Ising model on the breathing kagome lattice, with J₁, J₂, J₄, J₄′ and J₅

The infinite breathing kagome lattice has sites (0,0), (2,0), (0,2), repeated with periods (5,0) and (0,5), with metric R² = x² + xy + y². Each site has a spin σ = ±1, and H = Σ J σᵢσⱼ, counting each pair once, with couplings labelled by symmetry class.

class | R² | example | pairs per site
1 | 4 | (0,0) to (2,0) | 1
2 | 9 | (−3,0) to (0,0) | 1
4 | 25 | (0,0) to (5,0) | 2
4′ | 25 | (0,2) to (5,2) | 1
5 | 39 | (0,0) to (5,2) | 2

Bound the ground-state energy per site, E₀, for (J₁, J₂, J₄, J₄′, J₅) = (12, 6, 1, 4, −3), (6, −1, 1, −1, 2), (−3, 3, 2, −2, 2), (3, 2, 1, −1, 1) and (6, 2, −1, 5, 4).

With spatial averages C = ⟨σᵢσⱼ⟩, the energy per site is E = J₁C₁ + J₂C₂ + 2J₄C₄ + J₄′C₄′ + 2J₅C₅. An inequality that holds in every state of a small cluster can be averaged over all the cluster's symmetry images. That makes it a linear constraint on these moments in any configuration, periodic or not. Below, a, b, c, … are the values on a cluster's sites, in order, and brackets give the classes of their pairs. Each step adds a constraint that the last optimum violates, and minimizes E again. The steps were picked from a wider search, with the final certificate known.

For (12, 6, 1, 4, −3), E = 12C₁ + 6C₂ + 2C₄ + 4C₄′ − 6C₅. Term by term, E ≥ −30 at the moments (C₁, C₂, C₄, C₄′, C₅) = (−1, −1, −1, −1, 1).
On the equilateral triangle a (0,0), b (2,0), c (0,2) [all pairs in class 1], ⟨(a+b+c)²⟩ = 3 + 6C₁ ≥ 1, as the sum is odd, so L₁ = 1 + 3C₁ ≥ 0. It was −2 at the last optimum; now linear programming gives E ≥ −22 at (−1/3, −1, −1, −1, 1).
On the triangle a (0,0), b (5,2), c (2,5) [bc in class 2; ab, ac in 5], (b+c−a)² ≥ 1 gives L₂ = 1 + C₂ − 2C₅ ≥ 0. It was −2; now E ≥ −16 at (−1/3, −1, −1, −1, 0).
On (0,0), (5,0), (0,5) [ab, ac in 4; bc in 4′], (a+b+c)² ≥ 1 gives L₃ = 1 + 2C₄ + C₄′ ≥ 0. It was −2; now E ≥ −14 at (−1/3, −1, 0, −1, 0).
On (0,−3), (−3,0), (0,0) [all pairs in class 2], (a+b+c)² ≥ 1 gives L₄ = 1 + 3C₂ ≥ 0. It was −2; now E ≥ −12 at (−1/3, −1/3, 0, −1, 1/3).
The certificate is E + 12 = 4L₁ + 3L₂ + L₃ + L₄ + 3(1 + C₄′), in which no term is negative. From above, a search of periodic cells suggests σ = −1 only at (5,−3), (0,0), (5,0), (0,2), (−3,5), (2,5), with periods (10,0), (0,10) (12-site cell). Per cell 8 of 12, 8 of 12, 12 of 24, 12 of 12 and 8 of 24 pairs are antiparallel, which matches the optimum, so E₀ = −12.
Relative to the ordering energy (a uniformly random configuration’s energy minus this one’s), 12, the gap went 150%, 83%, 33%, 17%, 0, and dropping one constraint reopens it to 67% (L₁), 33% (L₂), 17% (L₃) or 17% (L₄). For general couplings the multipliers are J₁/3 on L₁, −J₅ on L₂, J₄ on L₃, (J₂ + J₅)/3 on L₄ and J₄′ − J₄ on (1 + C₄′). Varying J₂ alone, the proof holds for J₂ ≥ 3.

For (6, −1, 1, −1, 2), E = 6C₁ − C₂ + 2C₄ − C₄′ + 4C₅. With L₁ to L₄, E ≥ −10 at (−1/3, 1, −1, 1, −1).
On (−5,0), (0,0), (0,2) [bc in 1; ab in 4; ac in 5], (a+b+c)² ≥ 1 gives L₅ = 1 + C₁ + C₄ + C₅ ≥ 0. It was −4/3; now E ≥ −22/3 at (−1/3, 1, 1/3, 1, −1).
On (2,−5), (−5,0), (0,2) [all pairs in class 5], (a+b+c)² ≥ 1 gives L₆ = 1 + 3C₅ ≥ 0. It was −2; now E ≥ −6 at (−1/3, 1, −1/3, 1, −1/3).
On a (0,2), b (0,5), c (5,0), d (2,0) [da in 1; ab, cd in 2; bc in 4′], one of a = b, b = c, c = d, d ≠ a must fail. Their failure rates obey 2(1 − C₂)/2 + (1 − C₄′)/2 + (1 + C₁)/2 ≥ 1, or L₇ = 2 + C₁ − 2C₂ − C₄′ ≥ 0. It was −4/3; now E ≥ −16/3 at (−1/3, 1/3, −1/3, 1, −1/3).
On a (5,2), b (2,5), c (2,0), d (0,2) [cd in 1; ab in 2; bc, da in 4′], one of a = b, b = c, c ≠ d, d = a must fail. Their failure rates obey (1 − C₂)/2 + 2(1 − C₄′)/2 + (1 + C₁)/2 ≥ 1, or L₈ = 2 + C₁ − C₂ − 2C₄′ ≥ 0. It was −2/3; now E ≥ −46/9 at (−1/3, 5/9, −1/3, 5/9, −1/3).
The certificate is E + 46/9 = (10/9)L₁ + 2L₅ + (2/3)L₆ + (1/3)L₇ + (1/3)L₈. Take σ = −1 only where x − y ≡ 0, 2, 3, 7, 8, 10, 13, 20, 27 mod 30 (18-site cell). Per cell 12 of 18, 4 of 18, 24 of 36, 4 of 18 and 24 of 36 pairs are antiparallel, which matches the optimum, so E₀ = −46/9.
Relative to the ordering energy, 46/9, the gap went 96%, 43%, 17%, 4.3%, 0, and dropping one constraint reopens it to 43% (L₁), 17% (L₅), 26% (L₆), 4.3% (L₇) or 4.3% (L₈). For general couplings the multipliers are (3J₁ + J₂ − 6J₄ + J₄′)/9 on L₁, 2J₄ on L₅, (2J₅ − 2J₄)/3 on L₆, (J₄′ − 2J₂)/3 on L₇ and (J₂ − 2J₄′)/3 on L₈. Varying J₂ alone, the proof holds for −2 ≤ J₂ ≤ −1/2. Below −2 the structure is beaten by σ = −1 only where y ≡ 0, 7 mod 10 (6-site cell), with moments (−1/3, 1, −1/3, −1/3, −1/3).

For (−3, 3, 2, −2, 2), E = −3C₁ + 3C₂ + 4C₄ − 2C₄′ + 4C₅. With L₁ to L₈, E ≥ −34/3 at (1, −1/3, −1, 1, −1/3).
On (0,0), (0,2), (5,2) [ab in 1; bc in 4′; ac in 5], (a−b+c)² ≥ 1 gives L₉ = 1 − C₁ − C₄′ + C₅ ≥ 0. It was −4/3; now E ≥ −7 at (0, −1/3, −1, 1, 0).
On (−3,0), (0,0), (2,0) [bc in 1; ab in 2; ac in 4], (a+b+c)² ≥ 1 gives L₁₀ = 1 + C₁ + C₂ + C₄ ≥ 0. It was −1/3; now E ≥ −62/9 at (1/9, −1/3, −7/9, 5/9, −1/3).
On a (5,−3), b (0,0), c (2,0), d (5,0), e (7,0), f (0,2), g (5,2), k (0,5), l (0,7), add these lines, whose means follow the arrows:
  cf + dg − (bc + bf + de + eg + kl) → −3C₁
  2ad + ac → 3C₂
  2af + ag + bd + ce + gl → 6C₄
  −dk → −C₄′
  bg + dl + ef + ek → 4C₅
  df − gk → 0, in a further class 3, with R² = 19
  bl − be → 0, in a further class 6′, with R² = 49
Over 2⁹ states the least sum is −7, so L₁₁ = 7 − 3C₁ + 3C₂ + 6C₄ − C₄′ + 4C₅ ≥ 0. It was −8/9; now E ≥ −19/3 at (0, −1/3, −2/3, 2/3, −1/3).
On a cluster of 10 sites, optimized weights (not listed), checked on all 2¹⁰ states, give L₁₂ = 41 − 15C₁ + 22C₂ + 24C₄ − 17C₄′ + 29C₅ ≥ 0. It was −10/3; now E ≥ −56/9 at (1/3, −1/3, −8/9, 1, 1/3).
The certificate is E + 56/9 = (2/9)L₄ + (9/10)L₉ + (8/15)L₁₁ + (1/30)L₁₂. Take σ = −1 only where 2x − y ≡ 0, 3, 4, 9, 13, 15, 23, 25, 29 mod 30 (18-site cell). Per cell 6 of 18, 12 of 18, 30 of 36, 4 of 18 and 20 of 36 pairs are antiparallel, and the moments are (1/3, −1/3, −2/3, 5/9, −1/9), so E₀ = −56/9.
Relative to the ordering energy, 56/9, the gap went 82%, 13%, 11%, 1.8%, 0, and dropping one constraint reopens it to 7.1% (L₄), 7.9% (L₉), 4.1% (L₁₁) or 1.8% (L₁₂). The simpler choice of σ = −1 only at (−3,0), (0,0), (0,2), (5,2), (−3,5), (5,5), with periods (10,0), (0,10) (12-site cell) has moments (0, 0, −1, 1, 0), so the certificate's nonzero term is L₄ = 1, and it lies (2/9)·1 = 2/9 above the lower bound.

For (3, 2, 1, −1, 1), E = 3C₁ + 2C₂ + 2C₄ − C₄′ + 2C₅. With L₁ to L₁₂, E ≥ −4 at (−1/3, −1/3, −1/3, 1, −1/3).
On a (0,−5), b (−5,0), c (−3,0), d (0,0), e (2,0), f (−5,2), g (0,2) [bc, bf, cf, de, dg, eg in 1; cd in 2; ac, cg, df in 3; ad, bd, ce in 4; ab, fg in 4′; ae, af, bg, ef in 5; ag, be in 6′], ⟨(2b+c+d+e+2g−a−f)²⟩ = 13 + 8C₁ + 2C₂ + 4C₄ − 8C₄′ + 6C₅ ≥ 1, so L₁₃ = 6 + 4C₁ + C₂ + 2C₄ − 4C₄′ + 3C₅ ≥ 0. It was −4/3; now E ≥ −11/3 at (−1/3, −1/3, −1/3, 2/3, −1/3).
On a (0,0), b (2,0), c (5,0), d (7,0), e (0,2), f (5,2), g (0,5), k (2,5), l (5,5), m (7,5), o (0,7), p (5,7), add:
  5(df + ko) + 4(cf + gk) + 3(lm + lp) + 2(ab + ae + be + cd + go) → 34C₁
  14fk + 6(bc + eg + fl + kl) → 38C₂
  5(dk + fo) + 3(cl + gl) + 2(ac + ag + bd + eo) → 24C₄
  −2(bk + ef) − 3(dm + op) − 6cg → −16C₄′
  5(co + dg) + 3(cm + gp) + 2(af + ak + bo + de) → 24C₅
  4(ck + fg) − 2(bf + bg + ce + ek) → 0, in class 3
  2(ad + ao + do) − 3(cp + gm) → 0, in class 6′
Over 2¹² states the least sum is −40, so L₁₄ = 20 + 17C₁ + 19C₂ + 12C₄ − 8C₄′ + 12C₅ ≥ 0. It was −16/3; now E ≥ −72/23 at (−1/3, 1/69, −47/69, 19/23, 1/69).
On a cluster of 11 sites, optimized weights (not listed), checked on all 2¹¹ states, give L₁₅ = 20 + 27C₁ + 7C₂ + 12C₄ − 8C₄′ + 14C₅ ≥ 0. It was −80/23; now E ≥ −3 at (−1/3, −1/3, −1/3, 0, −1/3).
The certificate is E + 3 = (17/40)L₅ + (3/40)L₁₀ + (7/80)L₁₄ + (3/80)L₁₅. Take σ = −1 only at (−3,0), (0,0), (0,2), (5,2), (−3,5), (5,5), with periods (10,0), (0,10) (12-site cell). Per cell 6 of 12, 6 of 12, 24 of 24, 0 of 12 and 12 of 24 pairs are antiparallel, and the moments are (0, 0, −1, 1, 0), so E₀ = −3.
Relative to the ordering energy, 3, the gap went 33%, 22%, 4.3%, 0, and dropping one constraint reopens it to 1.8% (L₅), 0.43% (L₁₀), 8.6% (L₁₄) or 4.3% (L₁₅). The simpler choice of σ = +1 only where x − y ≡ 0, 5, 12, 13 mod 15 (9-site cell) has moments (−1/3, −1/3, −1/3, −1/3, −1/3), so the certificate's nonzero terms are L₁₄ = 8/3 and L₁₅ = 8/3, and it lies (7/80)·(8/3) + (3/80)·(8/3) = 1/3 above the lower bound.

For (6, 2, −1, 5, 4), E = 6C₁ + 2C₂ − 2C₄ + 5C₄′ + 8C₅. With L₁ to L₁₅, E ≥ −37/3 at (−1/3, −1/3, 1, −1, −1/3).
On the sites of L₉, (a+b+c)² ≥ 1 gives L₁₆ = 1 + C₁ + C₄′ + C₅ ≥ 0. It was −2/3; now E ≥ −9 at (−1/3, −1/3, 1, −1/3, −1/3).
On the sites of L₃, (b+c−a)² ≥ 1 gives L₁₇ = 1 − 2C₄ + C₄′ ≥ 0. It was −4/3; now E ≥ −23/3 at (−1/3, −1/3, 1/3, −1/3, −1/3).
On a (0,0), b (2,0), c (0,2), d (5,2), e (2,5) [ab, ac, bc in 1; de in 2; bd, ce in 3; be, cd in 4′; ad, ae in 5], ⟨(a+b+c+d+e)²⟩ = 5 + 6C₁ + 2C₂ + 4C₄′ + 4C₅ + 4C₃ ≥ 1, so 2 + 3C₁ + C₂ + 2C₄′ + 2C₅ + 2C₃ ≥ 0. On a (0,0), b (7,0), c (0,2), d (5,2), e (0,7) [ac, bd in 1; ce, de in 4; cd in 4′; ad, bc in 5; ab, ae, be in 6′], ⟨(a+b+c+d−e)²⟩ = 5 + 4C₁ − 4C₄ + 2C₄′ + 4C₅ − 2C₆′ ≥ 1, so 2 + 2C₁ − 2C₄ + C₄′ + 2C₅ − C₆′ ≥ 0. On a (0,−5), b (2,−5), c (−5,0), d (0,0), e (2,0), f (−5,2), g (0,2) [ab, cf, de, dg, eg in 1; bd, df in 3; ad, cd in 4; ac, be, fg in 4′; ae, af, bc, bg, cg, ef in 5; ag, bf, ce in 6′], ⟨(a+b+c−d+e+f+g)²⟩ = 7 + 2C₁ − 4C₄ + 6C₄′ + 12C₅ − 4C₃ + 6C₆′ ≥ 1, so 3 + C₁ − 2C₄ + 3C₄′ + 6C₅ − 2C₃ + 3C₆′ ≥ 0. Adding these three with weights 1, 3 and 1 cancels C₃ and C₆′ and leaves L₁₈ = 11 + 10C₁ + C₂ − 8C₄ + 8C₄′ + 14C₅ ≥ 0. It was −8/3; now E ≥ −7 at (−1/3, −1/3, 0, −1/3, −1/3).
The certificate is E + 7 = (1/6)L₁ + (7/12)L₄ + (1/2)L₆ + 3L₁₆ + (1/4)L₁₈. Take σ = −1 only where x − y ≡ 0, 2, 7, 8, 12, 15 mod 20 (12-site cell). Per cell 8 of 12, 8 of 12, 12 of 24, 8 of 12 and 16 of 24 pairs are antiparallel, which matches the optimum, so E₀ = −7.
Relative to the ordering energy, 7, the gap went 76%, 29%, 9.5%, 0, and dropping one constraint reopens it to 1.3% (L₁), 14% (L₄), 8.8% (L₆), 9.5% (L₁₆) or 9.5% (L₁₈). As C₄ = (1/12)L₁ + (1/24)L₄ + (1/4)L₆ + L₁₆ − (1/8)L₁₈, any configuration within ε of E₀ has −(1/2)ε ≤ C₄ ≤ (1/2)ε.

The searches whose results were kept took 2 s.